Lehmann's bounds on three ³Σ⁺ levels of two electrons on three charges 5/4 (line with spacings R and 5R/4, R = 2.5 bohr)

Two electrons move in the continuum around fixed point charges: X(1), X(2) and X(3) lie on a line in that order, with spacings R and 5R/4, where R = 2.5. In atomic units Ĥ = h₁ + h₂ + 1/r₁₂, with h = −∇²/2 − (5/4)/r_X(1) − (5/4)/r_X(2) − (5/4)/r_X(3). Energies omit the Coulomb energy among the centres, (25/16)/2.5 + (25/16)/3.125 + (25/16)/5.625 ≈ 1.403. The point group is C∞v, of whose rotations about the z axis only multiples of 45° are used to sort the states. In the sector ³Σ⁺ (totally symmetric), the levels are E₀ ≤ E₁ ≤ …, with each multiplet counted once. Enclose the lowest few together.

Energy bounds are rounded outwards (lower ones and ρ down, upper ones up), and certified gaps are rounded up. Heights above E₀ and their percentages come from the printed bounds.

The states of h below −0.449 are counted by the eigenvalues above 1 of its Birman–Schwinger kernel. Expanding that in 1155 Sturmians, with a bound on the rest, shows that eigenvalue number 18 is at most 0.969, so there are only 17: 7×σ + 4×π + δ. Gaussian orbitals |i⟩ approximate those, and 5×σ + 3×π + δ more allow for correlation. Bounds on their residuals prove h ≥ Σ eᵢ|i⟩⟨i| − 0.449(1 − P), where P projects on all 30. These are the main ones used below, with their radius about the centre of charge, their mean inverse distance from each kind of centre (which shows where they sit) and their e:

orbital | √⟨r²⟩ | ⟨1/r_X(1)⟩ | ⟨1/r_X(2)⟩ | ⟨1/r_X(3)⟩ | e
1σ | 1.73 | 0.59 | 1.08 | 0.31 | −1.7274
2σ | 2.84 | 0.70 | 0.44 | 0.70 | −1.4516
3σ | 2.87 | 0.61 | 0.60 | 0.77 | −1.3343
4σ | 3.6 | 0.28 | 0.43 | 0.34 | −0.7445
5σ | 3.6 | 0.39 | 0.41 | 0.35 | −0.6796
6σ | 4.9 | 0.35 | 0.25 | 0.26 | −0.5928
7σ | 5.4 | 0.24 | 0.28 | 0.31 | −0.5604

Without repulsion a configuration has its bare energy, the sum of its e. A state with an electron outside P is only known to lie above −1.7274 − 0.449 = −2.1764, a ceiling on every bound from these orbitals. Bazley's projection restores part of the repulsion: by Cauchy–Schwarz, 1/r₁₂ is at least the operator that is (Q r₁₂ Q)⁻¹ on a set Q of configurations and 0 elsewhere, so that replacement lowers every level.

Alone in Q, a configuration is lifted by 1/⟨r₁₂⟩, which is less than its true ⟨1/r₁₂⟩, while the others stay at their bare energies. The lowest few are:

sector | configuration | bare | ⟨r₁₂⟩ | bare + 1/⟨r₁₂⟩ | ⟨1/r₁₂⟩
³Σ⁺ | 1σ 2σ | −1.7274 − 1.4516 = −3.1790 | 3.526 | −2.90 | 0.329
³Σ⁺ | 1σ 3σ | −1.7274 − 1.3343 = −3.0617 | 3.283 | −2.76 | 0.346
³Σ⁺ | 2σ 3σ | −1.4516 − 1.3343 = −2.7859 | 4.897 | −2.58 | 0.242
³Σ⁺ | 1σ 4σ | −1.7274 − 0.7445 = −2.4719 | 3.746 | −2.20 | 0.312
³Σ⁺ | 1σ 5σ | −1.7274 − 0.6796 = −2.4070 | 3.661 | −2.13 | 0.343
³Σ⁺ | 1σ 6σ | −1.7274 − 0.5928 = −2.3202 | 4.745 | −2.11 | 0.246
³Σ⁺ | 1σ 7σ | −1.7274 − 0.5604 = −2.2878 | 5.414 | −2.10 | 0.227

That projection supplies a ρ ≤ Eₙ. Take the lowest n Ritz functions ψ of K correlated Gaussians, with upper bounds λ and residuals r = (Ĥ − λ)ψ. If their matrix of (Ĥ − x)(Ĥ − ρ) has k negative eigenvalues, then at least k levels lie between x and ρ, so Eₙ₋ₖ > x. That is Lehmann's bound. Even with half its kinetic energy, h is certified to stay above −2.8. So with T the electrons' kinetic energy and any s > 0, Ĥ + c ≥ (T + s)/2 for c = 5.6 + s/2. Dividing the product by Ĥ + c gives a weighted bound, in which (ρ + c)μ takes the place of ‖r‖² when x is near λ, for a certified μ ≥ 2⟨r|(T + s)⁻¹|r⟩. For comparison, "one by one" estimates the gap from applying that to single functions from the top down, each taking as its ρ the better of the result for the level above and Bazley's bound on it.

³Σ⁺ has 12·11/2 (σ⊗σ) + 7·6/2 (π⊗π) + 2·1/2 (δ⊗δ) = 88 configurations. With Q made from the lowest orbitals:

orbitals | size of Q | E₀ ≥ | E₁ ≥ | E₂ ≥ | E₃ ≥
2 | 1 | −3.0617 | −2.8954 | −2.7859 | −2.4719
3 | 3 | −2.8955 | −2.7406 | −2.5581 | −2.4719
8 | 7 | −2.8943 | −2.7380 | −2.5560 | −2.4070
11 | 22 | −2.8909 | −2.7308 | −2.5463 | −2.2045
17 | 27 | −2.8908 | −2.7305 | −2.5461 | −2.2031
23 | 47 | −2.8889 | −2.7274 | −2.5424 | −2.1989
30 | 88 | −2.8876 | −2.7196 | −2.5402 | −2.1960

Take n = 3, ρ = −2.196, s = 1 and c = 6.1. In brackets is each Ritz value's gap to its weighted lower bound, with both rounded outwards:

K | λ₀ | λ₁ | λ₂ | seconds
12 | −2.856 (0.373) | −2.680 (0.463) | −2.497 (0.627) | 0.2
24 | −2.8789 (0.0755) | −2.705 (0.136) | −2.527 (0.191) | 0.4
48 | −2.8838 (0.0185) | −2.7134 (0.0253) | −2.5350 (0.0476) | 1.0
96 | −2.8850 (0.0022) | −2.7147 (0.0039) | −2.5366 (0.0059) | 3.1
192 | −2.88521 (0.00022) | −2.71492 (0.00043) | −2.53689 (0.00064) | 13
384 | −2.885225 (0.000025) | −2.714941 (0.000052) | −2.536910 (0.000073) | 59

At K = 384, the certified gaps compare with the estimates from the matrix's diagonal alone:

level | ‖r‖²/(ρ − λ) | unweighted gap | μ(ρ + c)/(ρ − λ) | weighted gap | one by one
E₀ | 0.0274/0.689225 ≈ 0.040 | 0.040 | 4.23×10⁻⁶·3.904/0.689225 ≈ 2.4×10⁻⁵ | 0.000025 | 8.4×10⁻⁵
E₁ | 0.0312/0.518941 ≈ 0.060 | 0.061 | 6.68×10⁻⁶·3.904/0.518941 ≈ 5.0×10⁻⁵ | 0.000052 | 0.00013
E₂ | 0.0357/0.340910 ≈ 0.10 | 0.11 | 6.34×10⁻⁶·3.904/0.340910 ≈ 7.3×10⁻⁵ | 0.000073 | 7.3×10⁻⁵

level | leading configurations (uncertified) | best enclosure | height above E₀
E₀ | 1σ 2σ 87%, 1σ 3σ 7% | [−2.885250, −2.885225] | —
E₁ | 1σ 3σ 91%, 1σ 2σ 7% | [−2.714993, −2.714941] | [0.170232, 0.170309] (±0.023%)
E₂ | 2σ 3σ 94% | [−2.536983, −2.536910] | [0.348242, 0.348340] (±0.014%)